Bounds from closed walks for the Hubbard model on a chain with four-rings, hexagons and five sites per cell at n = 1

Spin-½ electrons move on an infinite one-dimensional lattice with sites A, B, C, D and E in each cell. Each cell's bonds, with the far end's cell offset in brackets, are of four types:
  α: A–D, with t = 1
  β: B–C, C–E, with t = 1
  γ: B–C(1), C–E(1), with t = 1
  δ: B–D, E–D(1), with t = 1.5
Coordination numbers are 1 for A, 3 for B, D and E, and 4 for C.

  H = −Σ_bonds t T_ij + Σ_sites U d_i,

with T_ij = Σ_σ (c†_iσ c_jσ + h.c.), n_i = n_i↑ + n_i↓ and d_i = n_i↑ n_i↓. Here U = 8. There is n = 1 electron per site, and e is the ground-state energy per site. What do closed walks prove about e and ⟨d⟩?

Bounds are rounded outwards (lower ones down, upper ones up). Gaps come from the printed bounds, as does the percentage after “at least”, which is rounded down.

The Langer–Mattis bound. The lattice is bipartite, with A, B and E on one side and C and D on the other, so averaging over particle–hole conjugation makes every ⟨n_iσ⟩ = ½. Then b_iσ = (2n_i,−σ − 1)c_iσ has {b, b†} = 1 and ⟨{c, b†}⟩ = 0, so c and b obey Pauli's principle as two orbitals would. Since d = (c†b + b†c)/4 + n_σ/2, H is quadratic in them apart from U/4 per site, and a level ε of the hopping matrix gives the block [[ε, 1], [1, 0]] for each spin. Filling the negative levels gives
  e ≥ 2 − avg √(ε² + 4),
where avg is the mean over that matrix's spectrum. The Fermi sea in a staggered magnetic field ±Δ has ⟨d_i⟩ = ¼ − m_i², m_i being its staggered shift of ⟨n_i↑⟩. With |U|m² ≥ 2Δm − Δ²/|U|,
  e ≤ 2 + Δ²/8 − avg √(ε² + Δ²).

At wave number k the levels solve ε⁵ − (9.5 + 4 cos k)ε³ + (13 + 8.5 cos k − 9 cos 2k − 4.5 cos 3k)ε = 0. Let w count the walks of j steps to each site, weighted by the product of their t. Then Σw², averaged over the start, is M_2j = avg ε^2j.
  From A, by j:
    1: 1 on D. Σw² = 1.
    2: 1.5 on E(−1), B; 1 on A. Σw² = 5.5.
    3: 5.5 on D; 1.5 on C(−2), C(−1), C, C(1). Σw² = 39.25.
    4: 11.25 on E(−1), B; 5.5 on A; 3 on B(−2), B(−1), E, E(1); 1.5 on B(−3), E(−2), B(1), E(2). Σw² = 328.375.
    5: 39.25 on D; 20.25 on C(−1), C; 17.25 on C(−2), C(1); 6.75 on D(−1), D(1); 4.5 on D(−2), D(2); 3 on C(−3), C(2); 2.25 on D(−3), D(3). Σw² = 3115.5625.
  From B (and likewise E), by j:
    1: 1.5 on D; 1 on C, C(1). Σw² = 4.25.
    2: 4.25 on B; 2.25 on E(−1); 2 on E(1); 1.5 on A; 1 on B(−1), E, B(1), E(2). Σw² = 33.375.
    3: 11.25 on D; 8.25 on C, C(1); 4.25 on C(−1); 3 on D(1), D(2); 2.25 on C(−2); 2 on C(2); 1.5 on D(−1), D(3). Σw² = 312.3125.
    4: 33.375 on B; 23.375 on E(−1); 21 on E(1); 17 on E; 14.75 on B(−1), B(1); 12.5 on E(2); 11.25 on A; 6.5 on B(−2), B(2); 4.5 on E(−2); 3 on A(1), A(2); 2.25 on B(−3), B(3); 2 on E(3); 1.5 on A(−1), A(3). Σw² ≈ 3249.6.
  From C, by j:
    1: 1 on B(−1), B, E, E(1). Σw² = 4.
    2: 4 on C; 2 on C(−1), C(1); 1.5 on D(−1), D, D(1), D(2). Σw² = 33.
    3: 8.25 on B(−1), B, E, E(1); 4.25 on E(−1), B(1); 2.25 on E(−2), B(2); 2 on B(−2), E(2); 1.5 on A(−1), A, A(1), A(2). Σw² = 335.5.
    4: 33 on C; 22.75 on C(−1), C(1); 20.25 on D, D(1); 17.25 on D(−1), D(2); 8.5 on C(−2), C(2); 3 on D(−2), D(3); 2.25 on C(−3), C(3). Σw² = 3712.
  From D, by j:
    1: 1.5 on E(−1), B; 1 on A. Σw² = 5.5.
    2: 5.5 on D; 1.5 on C(−2), C(−1), C, C(1). Σw² = 39.25.
    3: 11.25 on E(−1), B; 5.5 on A; 3 on B(−2), B(−1), E, E(1); 1.5 on B(−3), E(−2), B(1), E(2). Σw² = 328.375.
    4: 39.25 on D; 20.25 on C(−1), C; 17.25 on C(−2), C(1); 6.75 on D(−1), D(1); 4.5 on D(−2), D(2); 3 on C(−3), C(2); 2.25 on D(−3), D(3). Σw² = 3115.5625.
Carried on to j = 6, this gives M_2 = (1 + 2 × 4.25 + 4 + 5.5)/5 = 3.8, M_4 = (5.5 + 2 × 33.375 + 33 + 39.25)/5 = 28.9, M_6 = (39.25 + 2 × 312.3125 + 335.5 + 328.375)/5 = 265.55, M_8 = 2731.025, M_10 ≈ 30101 and M_12 ≈ 346020. Numbers marked ≈ are rounded from exact fractions, which the later steps use.

In x = ε², the square root has negative even derivatives and positive odd ones. So Gauss's quadrature overestimates its mean, and Radau's, with an extra node at x = 0, underestimates it.
  One Gauss node, at M_2: e ≥ 2 − √(3.8 + 4) ≥ −0.7929.
  One Radau node, at M_4/M_2 = 289/38 with weight M_2²/M_4 = 722/1445, and Δ = 3.6: 2 + 1.62 − (723/1445) × 3.6 − (722/1445)√(289/38 + 12.96) gives e ≤ −0.4471.
More nodes are zeros of the orthogonal polynomials P_(j+1) = εP_j − a_j P_(j−1), with a_j = 3.8, 723/190, 14490/4579, ≈4.7784, ≈2.2069, ≈3.1546. An equation with ≈ has rounded coefficients, and the nodes solve the exact one. Each sum is of weight × square root, and its bound is certified from unrounded values.
  Gauss, to M_6: 482x² − 5191x + 5796 = 0 at 1.26517 and 9.50453; 0.69235 × 2.29460 + 0.30765 × 3.67485 ≈ 2.71923, so e ≥ −0.7193.
  Radau, to M_8, Δ = 3.6: 8694x² − 135175x + 420491 = 0 at 4.29984 and 11.24824; 0.37595 × 3.60000 + 0.46334 × 4.15450 + 0.16071 × 4.92019 ≈ 4.06909, so e ≤ −0.4490.
  Gauss, to M_10: x³ − 17.755x² + 72.134x − 26.538 ≈ 0 at 0.40792, 5.48405 and 11.86305; 0.48220 × 2.09950 + 0.39809 × 3.07962 + 0.11971 × 3.98284 ≈ 2.71513, so e ≥ −0.7152.
  Radau, to M_12, Δ = 3.6: x³ − 20.91x² + 121.18x − 179.11 ≈ 0 at 2.27187, 6.49005 and 12.14770; 0.32024 × 3.60000 + 0.28009 × 3.90280 + 0.29895 × 4.41022 + 0.10072 × 5.01076 ≈ 4.06912, so e ≤ −0.4491.
Walks of 16, 24 or 32 steps give −0.7150 ≤ e ≤ −0.4491, in <0.1 s. By Radau's rule the lower formula is at most −0.7149.

Anderson's bound instead spreads one cell of H − μN over equivalent terms of an operator h on the sites C0 C1 E1 A2 B2 D2, numbered from 1, and takes its lowest level over all particle numbers. Sites are named by position, so B1 is site B of cell 1. The best weights, at μ = 4, round to
  h = −T_46 − 2 T_23 − 2 T_13 − 2.35 T_36 − 0.65 T_56 + 8 d_4 + 16.31 d_3 − 0.31 d_5 + 4.01 d_1 + 3.99 d_2 + 8 d_6 − 4 n_4 − 8.16 n_3 + 0.16 n_5 − 2 n_1 − 2 n_2 − 4 n_6.
With 0, 1, 2, … electrons the lowest levels are about 0.00, −10.09, −15.90, −19.77, −22.24, −23.686, −23.680, −23.676, −22.23, −19.76, −15.89, −10.08, 0.00. The proved minimum gives e ≥ [−23.6857 + 4 × 5]/5 ≥ −0.7372. A separate certificate, not shown, has less rounded coefficients, and its own minimum over all particle numbers gives −0.7361.
Below, U varies, and the best bounds' gap is relative to |upper bound|.
U | Langer–Mattis | cluster | upper bound | gap
2 | −1.2419 | −1.4499 | −1.1177 | 11%
4 | −1.0114 | −1.1398 | −0.7822 | 29%
8 | −0.7150 | −0.7361 | −0.4491 | 59%
16 | −0.4304 | −0.3939 | −0.2339 | 68%
32 | −0.2310 | −0.1986 | −0.1183 | 68%
The cluster is better at U = 16 and 32. At large U the two formulas tend to −7.6/|U| and −3.8/|U|.

At U = 8, a matrix-product state of bond dimension 100 improves the upper bound to −0.5292, so at least 30% of the gap between the two 32-step bounds lies on the upper side. Thus −0.7150 ≤ e ≤ −0.5292. The lower bound comes from walks of 32 steps, by a separate certificate that is not shown. Since e is concave in U with slope ⟨d⟩, the chord to U = 16 gives ⟨d⟩ ≥ (−0.3939 + 0.5292)/8 ≥ 0.016, and that to U = 2 gives ⟨d⟩ ≤ (−0.5292 + 1.2419)/6 ≤ 0.119. Uncertified, the lower formula's slope is 0.055, and the best trial state has 0.054.